Anticommutation bounds for Ising bonds with mixed axes in a field on a 10-site fragment of the triangular lattice

With Pauli matrices X, Y, Z on 10 sites, H is the sum of
−3XᵢXⱼ on i–j = 1–4, 1–5, 2–6, 3–4, 4–5, 6–7, 7–10
−ZᵢZⱼ on i–j = 2–7, 5–6, 5–9, 7–8
−2YᵢYⱼ on i–j = 4–9, 6–10
−Zᵢ on every site
Bound its lowest eigenvalue E₀.

Bounds, including those on the stars' eigenvalues, are rounded outwards (lower ones down, upper ones up). Percentages come from the printed bounds.

The 23 terms alone give E₀ ≥ −7×3 − 14×1 − 2×2 = −39. If strings P anticommute in pairs, (Σ cP)² = Σ c². Split H into such groups, and add up their minima:
  −3X₁X₄ − 2Y₄Y₉ − Z₄ ≥ −√14
  −3X₁X₅ − Z₁ ≥ −√10
  −3X₂X₆ − 2Y₆Y₁₀ − Z₆ ≥ −√14
  −3X₃X₄ − Z₃ ≥ −√10
  −3X₄X₅ − Z₅Z₉ ≥ −√10
  −3X₆X₇ − Z₇Z₈ ≥ −√10
  −3X₇X₁₀ − Z₇ ≥ −√10
  the 7 terms left, one by one, ≥ −7
So E₀ ≥ −2×√14 − 5×√10 − 7×1 ≥ −30.295.

Halving some terms between two groups does better:
  −1.5X₁X₄ − Y₄Y₉ − Z₄ ≥ −√4.25
  −1.5X₁X₄ − Z₁ ≥ −√3.25
  −1.5X₁X₅ − Z₅Z₆ ≥ −√3.25
  −1.5X₁X₅ − Z₅ ≥ −√3.25
  −1.5X₂X₆ − Y₆Y₁₀ − Z₆ ≥ −√4.25
  −1.5X₂X₆ − Z₂ ≥ −√3.25
  −3X₃X₄ − Z₃ ≥ −√10
  −3X₄X₅ − Z₅Z₉ − Y₄Y₉ ≥ −√11
  −1.5X₆X₇ − Z₂Z₇ ≥ −√3.25
  −1.5X₆X₇ − Z₇Z₈ ≥ −√3.25
  −1.5X₇X₁₀ − Y₆Y₁₀ − Z₁₀ ≥ −√4.25
  −1.5X₇X₁₀ − Z₇ ≥ −√3.25
  −Z₈ ≥ −1
  −Z₉ ≥ −1
So E₀ ≥ −3×√4.25 − 7×√3.25 − √10 − √11 − 2×1 ≥ −27.283.

Or split H into stars, each with the field on a site and half of each of its bonds. Their lowest eigenvalues are at least −3.163 for {1}, −2.122 for {2}, −1.803 for {3,9}, −4.717 for {4}, −3.606 for {5,7}, −3.501 for {6}, −1.5 for {8} and −2.062 for {10}, so E₀ ≥ −27.883.

From above, take a stabilizer state with Z₈ = Z₉ = X₁X₄ = X₁X₅ = X₂X₆ = X₃X₄ = X₆X₇ = X₇X₁₀ = +1. Then X₄X₅ = X₁X₄·X₁X₅ = +1. The other 14 terms average 0, as each anticommutes with one of these (Z₂Z₇ with X₂X₆, Z₅Z₆ with X₁X₅, Z₅Z₉ with X₁X₅, Z₇Z₈ with X₆X₇, Y₄Y₉ with Z₉, Y₆Y₁₀ with X₂X₆, Z₁ with X₁X₄, Z₂ with X₂X₆, …). So E₀ ≤ −7×3 − 2×1 = −23.

Diagonalization certifies −25.39202 ≤ E₀ ≤ −25.39201. Relative to that upper bound, the groups are 7.4% off, the stars 9.8% and the stabilizer state 9.4%. A moment bound minimizes ⟨H⟩ requiring only ⟨O†O⟩ ≥ 0, for O in the span of 1 and:
  the 30 single Paulis (87 moments after symmetry): E₀ ≥ −30.350, 20% off
  the 23 terms, knowing only which anticommute (Lovász): E₀ ≥ −27.040, 6.5% off
  the terms, with their true products (220 moments): E₀ ≥ −26.455, 4.2% off
  + all strings on a site or bond (911 moments, 0.5 s): E₀ ≥ −25.3950, 0.012% off
  + products of touching terms (1295 moments, 2 s): E₀ ≥ −25.3923, 0.0011% off
  + products of any two terms (4816 moments, 33 s): E₀ ≥ −25.3921, <0.001% off

Uncertified means of each type of term:
term | Lovász | last relaxation | a ground state
XX | 0.843 | 0.882 | 0.882
ZZ | 0.514 | 0.328 | 0.328
YY | 0.352 | 0.313 | 0.313
Z | 0.587 | 0.431 | 0.431